Rydberg blockade on a 20-site patch of the square lattice, at detuning Δ = 2

20 atoms sit on a square grid of spacing 1 (dots are empty):
  .  .  1  .
  2  3  4  5
  .  6  7  8
  9 10 11 12
 13 14 15  .
 16 17 18 19
  . 20  .  .
A radius of 1.2 blockades 27 pairs. No such pair may be doubly excited. In units of half the Rabi frequency, H = −Σ σˣᵢ − Δk on the allowed configurations, where k counts excited atoms and Δ = 2. Bound the lowest energy E₀.

Bounds, including those on Hψ/ψ, ⟨k⟩ and the cliques' levels, are rounded outwards (lower ones down, upper ones up). Widths come from the printed bounds.

Keeping the blockade only inside the cliques {1,4}, {2,3}, {5,8}, {6,7}, {9,10}, {11,12}, {13,16}, {14,15}, {17,20}, {18,19} enlarges the space, which can only lower the energy. Each clique is then a superatom whose drive grows as √size, with lowest level −(2 + √(4 + 4×2))/2 > −2.733, so E₀ ≥ −10×2.733 = −27.33.

Off-diagonal elements are ≤ 0, so E₀ ≥ min Hψ/ψ for any ψ > 0 (Barta). The N(k) configurations with k excitations leave at most F(k) atoms free to be excited. Take ψ = 1.36ᵏ. Then Hψ/ψ (last column) is lowest for an excited set that leaves the most free:
k | N | such a set | its free atoms | F | −k/1.36 − 2k − 1.36F ≥
0 | 1 | {} | {1…20} | 20 | −27.2
1 | 20 | {1} | {2,3,5…20} | 18 | −27.22
2 | 163 | {1,2} | {5…20} | 16 | −27.24
3 | 712 | {1,2,5} | {6,7,9…20} | 14 | −27.25
4 | 1850 | {1,2,5,12} | {6,7,9,10,13…20} | 12 | −27.27
5 | 3002 | {1,2,5,7,12} | {9,10,13…20} | 10 | −27.28
6 | 3105 | {1,2,5,7,12,19} | {9,10,13…17,20} | 8 | −27.3
7 | 2046 | {1,2,5,6,9,16,20} | {11,12,14,15,18,19} | 6 | −27.31
8 | 838 | {1,2,5,6,9,12,16,20} | {14,15,18,19} | 4 | −27.33
9 | 198 | {1,2,5,6,9,11,14,16,20} | {18,19} | 2 | −27.34
10 | 21 | {1,2,5,6,9,11,14,16,18,20} | {} | 0 | −27.36
So this ψ gives E₀ ≥ −27.36. From above, ψ = 2.2ᵏ weights the rows by N×4.84ᵏ, mostly k = 6 (4.6%), k = 7 (14.7%), k = 8 (29.2%), k = 9 (33.3%) and k = 10 (17.1%). The unrounded weights give ⟨k⟩ ≥ 8.403, so E₀ ≤ −(2 + 2/2.2)⟨k⟩ ≤ −24.44.

Now let ψ be any function of k. Barta gives E₀ ≥ −27.33 if every ratio r(k) = ψ(k+1)/ψ(k) has F(k)r(k) ≤ 27.33 − 2k − k/r(k−1). Rounding each down:
  r(0) = 27.33/20 → 1.366
  r(1) = (27.33 − 2 − 1/1.366)/18 → 1.366
  r(2) = (27.33 − 4 − 2/1.366)/16 → 1.366
  r(3) = (27.33 − 6 − 3/1.366)/14 → 1.366
  r(4) = (27.33 − 8 − 4/1.366)/12 → 1.366
  r(5) = (27.33 − 10 − 5/1.366)/10 → 1.366
  r(6) = (27.33 − 12 − 6/1.366)/8 → 1.367
  r(7) = (27.33 − 14 − 7/1.367)/6 → 1.368
  r(8) = (27.33 − 16 − 8/1.368)/4 → 1.37
  r(9) = (27.33 − 18 − 9/1.37)/2 → 1.38
and finally 27.33 − 20 − 10/1.38 ≈ 0.084 ≥ 0. This is a tridiagonal eigenproblem with squared off-diagonals (k+1)F(k) = 20, 36, 48, 56, 60, 60, 56, 48, 36, 20. Rayleigh's upper bound replaces F(k) by its mean (k+1)N(k+1)/N(k), giving 20, 2²×163/20 ≈ 32.6, 3²×712/163 ≈ 39.3, 4²×1850/712 ≈ 41.6, 5²×3002/1850 ≈ 40.6, 6²×3105/3002 ≈ 37.2, 7²×2046/3105 ≈ 32.3, 8²×838/2046 ≈ 26.2, 9²×198/838 ≈ 19.1, 10²×21/198 ≈ 10.6.

Barta's and Rayleigh's bounds, each optimized separately, with parameters counted after symmetry and widths relative to the 5.2432 that driving provably gains below −20:
  ψ(k), from the two tridiagonal eigenvalues (10 parameters): [−27.3206, −24.4579], 55%
  a factor per excited atom (10 parameters): [−27.3206, −25.1264], 42%
  × a function of k (19 parameters, 0.1 s): [−27.1322, −25.1274], 38%
  × a factor per free atom (27 parameters, 1 s): [−25.8532, −25.2152], 12%
  × pair factors at distance 2 in the blockade graph (46 parameters, 2 s): [−25.6105, −25.2201], 7.4%
  eigenvector (all 11,956 configurations): [−25.2433, −25.2432]

Elsewhere ψ(k) gives [−4.50, −4.21] at Δ = −4, [−14.15, −11.67] at Δ = 0 and [−201.00, −200.52] at Δ = 20. For large Δ the ends approach −10Δ − 20/Δ and −10Δ − 10.6/Δ.